Enclosing the natural occupation numbers of quartet VH⁺

VH⁺ has a bond of 1.64 Å, with z pointing from V to H. Ĥ is the Coulomb Hamiltonian of 5 electrons (18 more are frozen) in 7 orbitals: 6σ² 1δ¹ 3π² of Hartree–Fock (ROHF) in def2-TZVP, and the 3 virtual combinations closest to the MINAO space. Its rounded integrals define a finite-basis problem, not the continuum one. Energies are in mEh, with totals counted from E(ROHF) = −943.201 Eh. The spin-averaged Fock levels are 6σ −603 (69% on H), 1δ −355/−42, 3π −345 (100% on V), 7σ −176 (93% on V) and 8σ 26 (77% on V). Percentages are uncertified weights of orbitals on atoms and, below, of vectors in excitations i → a of the ROHF determinant (only the largest are listed).

ψ is the lowest of 60 ⁴A₂ states (in C₂v), and n₁ ≥ … ≥ n₇ are the eigenvalues of its spin-summed one-electron density matrix. Given sharp floors L under its energy and β under the next level, bound them from the energies E and occupations of trial states φ: Ritz vectors in the Hartree–Fock determinant's Krylov spaces. Bounds are rounded outwards. Widths are taken from the printed bounds; other table entries, intermediate steps and diagnostics use unrounded values.

As an exception, sums of occupations come from their rounded bounds. The margin (±) from Weyl's inequality is rounded up.

The second ⁴A₂ level (42% 3π² → 1δ 8σ), rounded down, is β = 20. A verified Cholesky factorization of Ĥ − β plus a rank-one term proves that only ψ lies below it (this step needs the whole matrix, and is not timed below). A converged Temple bound gives L ≈ −11.0423. By Eckart, the angle between φ and ψ has sin²θ ≤ (E − L)/(β − L). Half of any orbital's occupation is a probability, sin²α, and no measurement separates two states by more than their angle, so α moves by at most θ. By min–max this holds for each n_k.

Krylov 4 lies 0.036543 above L, so θ ≤ arcsin √(0.036543/31.042) ≈ 0.03432. Its n₅ = 0.0292 has α = 0.1212, so ψ's lies between 2 sin²(0.1212 − θ) and 2 sin²(0.1212 + θ), in [0.015, 0.048]. Its n₁ = 1.9686 has α = 1.4451, so ψ's lies between 2 sin²(1.4451 − θ) and 2 sin²(1.4451 + θ), in [1.949, 1.984]. Weyl's inequality with the trace distance gives only n₅ = 0.0292 ± 0.0687, which does not even prove it positive. The last column divides by the uncertified true n₅ = 0.0293.
φ | dimension | ms to find φ | E − L | θ ≤ | true θ (uncertified) | n₁ of φ | of ψ | n₅ of φ | of ψ | width/n₅
ROHF | 1 | <0.1 | 11.0 | 0.640 | 0.14 | 2 | [1.288, 2] | 0 | [0, 0.712] | 24
Krylov 2 | 2 | 0.2 | 1.65 | 0.233 | 0.074 | 1.9776 | [1.779, 2] | 0.0213 | [0, 0.218] | 7.4
Krylov 4 | 4 | 0.3 | 0.0365 | 0.0344 | 0.014 | 1.9686 | [1.949, 1.984] | 0.0292 | [0.015, 0.048] | 1.1
Krylov 6 | 6 | 0.4 | 0.00354 | 0.0107 | 0.0044 | 1.9681 | [1.962, 1.974] | 0.0294 | [0.024, 0.035] | 0.38

With Krylov 6's θ ≤ 0.0107:
occupation | φ's natural orbital | in φ | α | in ψ
n₁ | 100% 6σ | 1.9681 | 1.4441 | [1.962, 1.974]
n₂, n₃ | 100% 3π | 1.0000 | 0.7854 | [0.978, 1.022]
n₄ | 100% 1δ | 1.0000 | 0.7854 | [0.978, 1.022]
n₅ | 82% 8σ | 0.0294 | 0.1215 | [0.024, 0.035]
n₆ | 82% 7σ | 0.0022 | 0.0330 | [0.0009, 0.0039]
n₇ | 100% 1δ | 0.0004 | 0.0134 | [0, 0.0012]

The weak occupations, from n₅ on, add up to [0.024, 0.041], while 5 less the others gives [0.00, 0.11]. Between 0.02 and 1.98, a common rule for choosing active orbitals, lie n₁ to n₅, and provably no others. Lowering L by 0.1 would widen n₅ to [0.008, 0.064], by 1 to [0, 0.174] and by 10 to [0, 0.710].

Varying V–H, with new orbitals, Krylov 6 gives:
V–H | E − L | β − L | θ ≤ | n₁ of φ | of ψ | n₅ of φ | of ψ
1.40 Å | 0.00237 | 39 | 0.00782 | 1.9700 (6σ) | [1.9660, 1.9737] | 0.0269 (8σ) | [0.0233, 0.0306]
1.64 Å | 0.00354 | 31 | 0.0107 | 1.9681 (6σ) | [1.962, 1.974] | 0.0294 (8σ) | [0.024, 0.035]
1.80 Å | 0.00148 | 27 | 0.00739 | 1.9605 (6σ) | [1.9562, 1.9646] | 0.0374 (8σ) | [0.0334, 0.0415]
2.00 Å | 0.00602 | 24 | 0.0160 | 1.9423 (6σ) | [1.931, 1.953] | 0.0559 (7σ) | [0.045, 0.067]